25 particles with the inverse-cube repulsion 1/r³ in a periodic 2D cell

25 identical classical particles lie in a periodic cell of area 25, which is a square. They and their images interact by v(r) = 1/r³. Enclose e₀, the least value of the energy per particle e.

Bounds, including those on the frustration, are rounded outwards (lower ones down, upper ones up). Gaps come from the printed bounds.

The edges are 5, 5, and the wave exp(2πik·x) with indices (n₁ n₂) has k² = q/25, where q = n₁² + n₂². Take Ewald's split v = s + w with s = ∫ exp(−τr²) τ^(1/2) dτ/Γ(3/2) over τ > π, and let a hat denote the Fourier transform. Then e = b + ½ Σ s(r) + ½ Σ m ŵ(k). The first sum is over a particle's partners and images, averaged over particles, and the second over k ≠ 0, with m = |Σ exp(2πik·x)|²/625. The constant is b = [ŵ(0) − w(0)]/2 = 4.18879. Both sums are nonnegative, so e₀ ≥ 4.188.

A Bravais lattice fits if its reciprocal basis has integer indices with determinant ±25. The best found are:
basis | q | first three r (partners) | ½ Σ s | ½ Σ m ŵ | e, at most
(5 0) (2 −5) | 25, 29 | 1 (2), 1.077 (2), 1.166 (2) | 0.1720 | 0.1111 | 4.4719
(5 0) (1 5) | 25, 26 | 1 (2), 1.02 (2), 1.281 (2) | 0.1900 | 0.1208 | 4.4996
(4 3) (3 −4) | 25, 25 | 1 (4), 1.414 (4), 2 (4) | 0.20125 | 0.12677 | 4.5169
(1 4) (6 −1) | 17, 37 | 0.825 (2), 1.217 (2), 1.414 (2) | 0.4334 | 0.2353 | 4.858
None of 304 numerical descents beats the first.

Following Delsarte and Yudin, move a function g(x) = Σ g_k cos(2πk·x)/25 from the first sum to the second. Both stay nonnegative if g lies below s summed over images and g_k ≥ −ŵ(k), and the bound rises by [g₀ − g(0)]/2. Linear programs find g, and Taylor bounds on boxes prove the inequality. Gaps are relative to the 0.283 between b and the upper bound. Unused waves have g_k = 0, so their ½ Σ m ŵ is dropped, which is listed for the best trial on the same scale. The relaxed (dual) optimum can give an unused wave an impossible m ≤ −0.002, and the first with k² < 5.5 is named.
q up to | waves | lower bound | gap | dropped | violated | seconds
8 | 24 | 4.218 | 90% | 39% | m(3 0) = −0.51 | 0.07
16 | 48 | 4.311 | 57% | 39% | m(4 1) = −0.22 | 0.2
26 | 88 | 4.355 | 41% | 17% | m(6 0) = −0.032 | 0.3
53 | 176 | 4.4512 | 7.3% | under 0.1% | m(6 5) = −0.21 | 0.3
82 | 260 | 4.4545 | 6.1% | under 0.1% | m(10 2) = −0.032 | 0.7
125 | 400 | 4.4548 | 6.0% | under 0.1% | m(9 7) = −0.086 | 1.1
So 4.4548 ≤ e₀ ≤ 4.4719.

Some waves of the best certificate, with m averaged over those related by symmetry (uncertified; 0 means zero within the solvers' tolerance):
indices | number | q | k | ŵ | ŵ + g_k | m, relaxed | m, trial
(1 0) | 4 | 1 | 0.200 | 6.22 | 6.96 | 0 | 0
(1 1) | 4 | 2 | 0.283 | 4.43 | 5.05 | 0 | 0
(2 0) | 4 | 4 | 0.400 | 2.61 | 3.01 | 0 | 0
(3 0) | 4 | 9 | 0.600 | 0.915 | 0.988 | 0 | 0
(3 1) | 8 | 10 | 0.632 | 0.758 | 0.800 | 0 | 0
(3 2) | 8 | 13 | 0.721 | 0.441 | 0.411 | 0 | 0
(4 0) | 4 | 16 | 0.800 | 0.264 | 0.190 | 0 | 0
(4 1) | 8 | 17 | 0.825 | 0.223 | 0.150 | 0 | 0
(3 3) | 4 | 18 | 0.849 | 0.189 | 0.109 | 0 | 0
(4 2) | 8 | 20 | 0.894 | 0.137 | 0.0597 | 0 | 0
(4 3) | 8 | 25 | 1.000 | 0.0618 | 0 | 0.011 | 0
(5 0) | 4 | 25 | 1.000 | 0.0618 | 0 | 0.037 | 0.50
(5 1) | 8 | 26 | 1.020 | 0.0530 | 0 | 0.22 | 0
(5 2) | 8 | 29 | 1.077 | 0.0334 | 0 | 0.23 | 0.25
(4 4) | 4 | 32 | 1.131 | 0.0212 | 0 | 0.41 | 0
(5 3) | 8 | 34 | 1.166 | 0.0157 | 0 | 0.028 | 0.25
(6 0) | 4 | 36 | 1.200 | 0.0117 | 0 | 0.067 | 0
(6 1) | 8 | 37 | 1.217 | 0.0101 | 0 | 0.030 | 0
(6 2) | 8 | 40 | 1.265 | 0.00650 | 0.0071 | 0 | 0
(5 4) | 8 | 41 | 1.281 | 0.00562 | 0.0099 | 0 | 0
(7 5) | 8 | 74 | 1.720 | 5.38×10⁻⁵ | 0.0012 | 0 | 0.25
Over all waves, and from unrounded values, the trial's ½ Σ (ŵ + g_k) m is 8% of the gap, with 7% from (7 5), and its pairs' s − g is the rest.

The infinite triangular crystal has e = 4.4464. This cell provably frustrates it, by between 0.0084 and 0.026 per particle.